Free energy of the Ising model with couplings of both signs on the kagome lattice with second neighbours

The infinite kagome lattice with second neighbours has sites A, B and C in each cell (x,y). With a bare letter meaning cell 0, the bonds of type 1 are the translates of A–B, A–B(−1,0), A–C, A–C(0,−1), B–C and B–C(1,−1); those of type 2 are the translates of A–B(0,−1), A–B(−1,1), A–C(−1,0), A–C(1,−1), B–C(1,0) and B–C(0,−1). Each site has a spin + or −, and δᵢⱼ is 1 for equal spins and 0 otherwise. The Boltzmann weight has a factor (3/2)^δᵢⱼ for each bond of type 1 and (4/5)^δᵢⱼ for each bond of type 2. Up to a shift of the energy's zero, that is H = −ΣJσᵢσⱼ with βJ₁ = 0.203 and βJ₂ = −0.112. Z sums these weights on a box of N sites with free boundaries. Bound p = lim (ln Z)/N, which is −βf per site.

Bounds are rounded outwards (lower ones down, upper ones up). Gaps and percentages come from the printed numbers.

The best product state found is uniform. By Gibbs–Bogoliubov, p is at least any state's entropy plus its mean log weight, here ln 2 + ln(3/2) + ln(4/5), so p ≥ 0.8754.

Order the sites by y, then x, then letter, and write the weight as a product of one factor W per site, which depends on that site and on a few earlier ones, its shield. Summing over the last site turns its W into a number R(shield), and so on backwards, so each site multiplies Z by between min R and max R. Moving a positive factor from some sites in one W to their translates in another leaves p unchanged, and can make R more even. Each site is numbered 0, and its shield 1, 2, … is the first k of its list, but always includes those before the semicolon, with which it interacts.
A: C(−1,0), B(−1,0), C(1,−1), C(0,−1), B(0,−1); A(1,−1), C(2,−1), B(1,−1), A(2,−1), C(−2,0), A(−1,0)
B: A, C(1,−1), A(1,−1), C(0,−1); C(2,−1), B(−1,0), B(1,−1), C(−1,0), A(2,−1), C(3,−1), B(2,−1)
C: B, A, B(−1,0); C(−1,0), C(1,−1), C(2,−1), B(1,−1), C(−2,0), A(−1,0), A(2,−1), C(3,−1)
Shield states are listed up to reversing all spins.

With nothing moved, only the sites that interact with site 0 matter.
A: W = (3/2)^(δ₀₂ + δ₀₄) · (4/5)^(δ₀₁ + δ₀₃ + δ₀₅), so R(+++++) = 144/125 + 1 = 269/125, R(++++−) = R(++−++) = R(+−−−−) = 36/25 + 4/5 = 56/25, R(+++−+) = R(+−+++) = 96/125 + 3/2 = 567/250, R(++−+−) = R(+−+−−) = R(+−−−+) = 9/5 + 16/25 = 61/25, R(+−+−+) = 64/125 + 9/4 = 1381/500, and otherwise R = 54/25.
B: W = (3/2)^(δ₀₁ + δ₀₂) · (4/5)^(δ₀₃ + δ₀₄), so R(++++) = 36/25 + 1 = 61/25, R(+++−) = R(++−+) = 9/5 + 4/5 = 13/5, R(++−−) = 9/4 + 16/25 = 289/100, R(+−++) = R(+−−−) = 24/25 + 3/2 = 123/50, R(+−+−) = R(+−−+) = 2×6/5 = 12/5.
C: W = (3/2)^(δ₀₁ + δ₀₂) · (4/5)^δ₀₃, so R(+++) = 9/5 + 1 = 14/5, R(++−) = 9/4 + 4/5 = 61/20, R(+−+) = R(+−−) = 6/5 + 3/2 = 27/10.
Hence 269/125 × 12/5 × 27/10 ≤ e^(3p) ≤ 1381/500 × 289/100 × 61/20, and 0.878 ≤ p ≤ 1.065.

At k = 3, move factors from 2,4 of A to 0,2 of B; 1,2 of A to 0,1 of C; 4,5 of A to 0,1 of C; 1,2 of B to 0,3 of A; 1,4 of B to 0,4 of A; 2,3 of C to 0,2 of A and 1,2 of C to 0,1 of B.
A: W = (3/2)^(δ₀₂ + δ₀₄) · (4/5)^(δ₀₁ + δ₀₃ + δ₀₅) · (11/12)^δ₂₄ · (21/20)^(δ₁₂ + δ₄₅) · (9/8)^δ₀₃ · (12/13)^δ₀₄ · (21/22)^δ₀₂, so R(+++++) = 2.165, R(++++−) = R(+−−−−) = 2.144, R(+++−+) = 2.320, R(+++−−) = 2.358, R(++−++) = 2.192, R(++−+−) = R(+−+−−) = 2.220, R(++−−+) = 2.271, R(++−−−) = 1.263 + 1.099 = 2.362, R(+−+++) = 2.341, R(+−++−) = 2.142, R(+−+−+) = 2.345, R(+−−++) = 2.284, R(+−−+−) = 1.108 + 1.031 = 2.139, R(+−−−+) = 2.222.
B: W = (3/2)^(δ₀₁ + δ₀₂) · (4/5)^(δ₀₃ + δ₀₄) · (12/11)^δ₀₂ · (8/9)^δ₁₂ · (13/12)^δ₁₄ · (16/15)^δ₀₁, so R(++++) = 2.577, R(+++−) = 1.862 + 0.711 = 2.573, R(++−+) = 2.787, R(++−−) = 2.327 + 0.569 = 2.896, R(+−++) = 2.882, R(+−+−) = 2.589, R(+−−+) = 2.805, R(+−−−) = 2.647.
C: W = (3/2)^(δ₀₁ + δ₀₂) · (4/5)^δ₀₃ · (20/21)^(2δ₀₁) · (22/21)^δ₂₃ · (15/16)^δ₁₂, so R(+++) = 1.6035 + 0.9821 ≈ 2.586, R(++−) = 1.913 + 0.750 = 2.663, R(+−+) = 1.088 + 1.500 = 2.588, R(+−−) = 1.425 + 1.257 = 2.682.
Hence, rounding outwards, 2.138 × 2.572 × 2.585 ≤ e^(3p) ≤ 2.362 × 2.897 × 2.683, and 0.884 ≤ p ≤ 0.971.

Next, arbitrary moved factors are optimized for each side separately, the lower one by a local search. The upper bound is then the Markov entropy decomposition, which replaces the entropy per site by that of a site given its shield. Gaps are relative to Δ = p − 0.8755, the gain over uniformly random states, which is 0.0483 at the midpoint of the best bounds.
k | shield states | p ≥ | p ≤ | gap/Δ | time
3 | 28 | 0.891 | 0.953 | 128% | 0.07 s
4 | 32 | 0.899 | 0.943 | 91% | 0.07 s
5 | 48 | 0.904 | 0.941 | 77% | 0.1 s
6 | 96 | 0.916 | 0.932 | 33% | 0.1 s
7 | 192 | 0.9213 | 0.9264 | 11% | 0.1 s
8 | 384 | 0.9223 | 0.9253 | 6.2% | 0.2 s
9 | 768 | 0.9225 | 0.9251 | 5.4% | 0.4 s
10 | 1,536 | 0.9232 | 0.9244 | 2.5% | 2 s
11 | 3,072 | 0.92354 | 0.92411 | 1.2% | 6 s

Adding C(2,−1) for A, B(1,−1) for B and B(1,−1) for C at k = 7 divides the gap by 3.1, while adding A(2,−1) for A, A(2,−1) for B and A(−1,0) for C at k = 9 removes 13% of it. The Bethe approximation, 0.9287, lies 9.5% of Δ above the best upper bound. At k = 8, the upper bound is 1.065 with nothing moved, no better with one-site factors, 0.9259 with pairs, no better with triples and 0.9253 with four-site factors, as with all factors.

The local distribution that attains the k = 11 upper bound has, uncertified, ⟨δᵢⱼ⟩ = 0.593 on type 1 and ⟨δᵢⱼ⟩ = 0.463 on type 2, against 0.500 and 0.500 in the product state. With the weight (4/5)^(δᵢⱼ) changed to w^(δᵢⱼ), w = 16/21 gives p ≤ 0.87955 and w = 21/25 gives p ≤ 0.96989. As p is convex in ln w, with slope 2⟨δᵢⱼ⟩ on type 2, chords to p ≥ 0.92354 prove 0.450 ≤ ⟨δᵢⱼ⟩ ≤ 0.475, averaged over bonds of type 2.